Three qubits on a chain with XY exchange, and one mode with rotating-wave coupling

With Pauli matrices X, Y, Z and an untruncated oscillator a, in units of a's quantum,
H = 0.5(Z₁ + Z₂ + Z₃) − 0.25(X₁X₂ + Y₁Y₂ + X₂X₃ + Y₂Y₃) + a†a + [(0.5(X₁ − X₃) − 0.5i(Y₁ − Y₃))a† + h.c.].
Bound the ground energy E from below, by sums of squares and by constraints on the ground state's moments.

Bounds are rounded outwards (lower ones down, upper ones up). Gaps and percentages come from the printed numbers.

H is real and commutes with Z₁Z₂Z₃(−1)^(a†a) and the relabelling (3 → 1, 1 → 3, a → −a). A Ritz state with up to 2 quanta gives E ≤ −1.98519113, which is S ≈ 0.485 below the uncoupled level at −1.500. Dropping the square A†A with A = 0.5(X₁ − X₃) − 0.5i(Y₁ − Y₃) + a leaves −1 + 0.5Z₂ − 0.25(X₁X₂ + Y₁Y₂ + X₂X₃ + Y₂Y₃) + 0.5(X₁X₃ + Y₁Y₃), so E ≥ −2.5000, a gap of 1.1 S.

Any other squares A†A may be dropped too, if what remains acts on the qubits alone. Letting A combine a, a† and qubit operators of the same symmetry gives −2.1470, closing 69% of that gap. Further terms in A, the best pair first, with the runners-up in brackets:
Z₁Z₃a and Z₁Z₃a†: −1.9868, 99.7% closed (in their place, the pair with Z₁Z₂Z₃a would reach about −1.9875 and that with X₁X₃a −2.0738).
(Z₁a + Z₃a) and (Z₁a† + Z₃a†): −1.98519114, 99.999998% closed (in their place, the pair with (Z₁Z₂a + Z₂Z₃a) would reach about −1.98519114 and that with Z₂a −1.98527351).

Pruned and rounded, such a certificate is H = R + Σ Qᵢⱼvᵢ†vⱼ, with Q positive semidefinite and given by its lower triangle:
v = (X₁ − X₃, i(Y₁ − Y₃), X₁Z₃ − Z₁X₃, i(Y₁Z₃ − Z₁Y₃), a, a†, Z₁Z₃a, Z₁Z₃a†),
Q = [0.131; −0.099, 0.131; 0.013, −0.044, 0.131; −0.044, 0.013, −0.099, 0.131; 0.228, −0.228, 0.022, −0.022, 0.468; 0.022, 0.022, −0.022, −0.022, 0, 0.032; −0.022, 0.022, −0.228, 0.228, 0.031, 0, 0.468; −0.022, −0.022, 0.022, 0.022, 0, −0.031, 0, 0.032].
Expanding reproduces H's terms with oscillators, here up to adjoints and relabelling:
X₁a: 0.228 + 0.022 + 0.228 + 0.022 = 0.5
iY₁a: 0.228 + 0.022 + 0.228 + 0.022 = 0.5
a†a: 0.468 + 0.032 + 0.468 + 0.032 = 1
X₁Z₃a: 0.022 − 0.022 + 0.022 − 0.022 = 0
iY₁Z₃a: 0.022 − 0.022 + 0.022 − 0.022 = 0
Z₁Z₃a†a: 2·0.031 − 2·0.031 = 0
What remains is R = −1.112 + 0.052(Z₁ + Z₃) + 0.5Z₂ − 0.25(X₁X₂ + Y₁Y₂ + X₂X₃ + Y₂Y₃) + 0.348(X₁X₃ + Y₁Y₃) − 0.29Z₁Z₃, whose lowest eigenvalue gives E ≥ −2.018. This short version closes 94% of the first gap.

Allowing every A that is linear in the oscillator is the same as minimizing ⟨H⟩ over moments of degree 2 with all ⟨A†A⟩ ≥ 0, and gives −1.98519114. An eigenstate also has ⟨[H, O]⟩ = 0.
A ground state has ⟨O†[H, O]⟩ ≥ 0 as well, since O cannot lower its energy. One case limits the fourth moment:
O = a²: ⟨X₁a†²a − X₃a†²a − i(Y₁a†²a − Y₃a†²a) + 2a†²a²⟩ ≤ 0.

With O running over the products whose commutator fits the degree, and ⟨Oᵢ†[H, Oⱼ]⟩ a positive matrix, these constraints leave the bound at −1.98519114, a gap of 2.1e-8 S, both at degree 2 (59 moments, 0.1 s) and at degree 4 (137 moments, 1 s). The solver's residuals are bounded with the ground state's ‖aᵏψ‖ ≤ 2ᵏ, which follows from taking those powers for O. Maximizing ⟨H⟩ under all the constraints gives E ≤ −1.76 with no trial state.

With ⟨H⟩ held below the Ritz bound, the squares and commutators of degree 4, with the limits on fourth moments, enclose these moments of the equal mixture of ground states:
moment | optimum with squares of degree 2 (uncertified) | proved
⟨Z₁⟩ | −0.128 | [−0.1282, −0.1281]
⟨Z₂⟩ | −0.970 | [−0.9699, −0.9698]
⟨X₁X₂⟩ | 0.075 | [0.0748, 0.0749]
⟨Y₁Y₂⟩ | 0.075 | [0.0748, 0.0749]
⟨X₁a⟩ | −0.603 | [−0.6026, −0.6025]
⟨iY₁a⟩ | −0.603 | [−0.6026, −0.6025]
⟨a²⟩ | within 1e-4 of 0 | [−0.0001, 0.0001]
⟨a†a⟩ | 1.113 | [1.1130, 1.1132]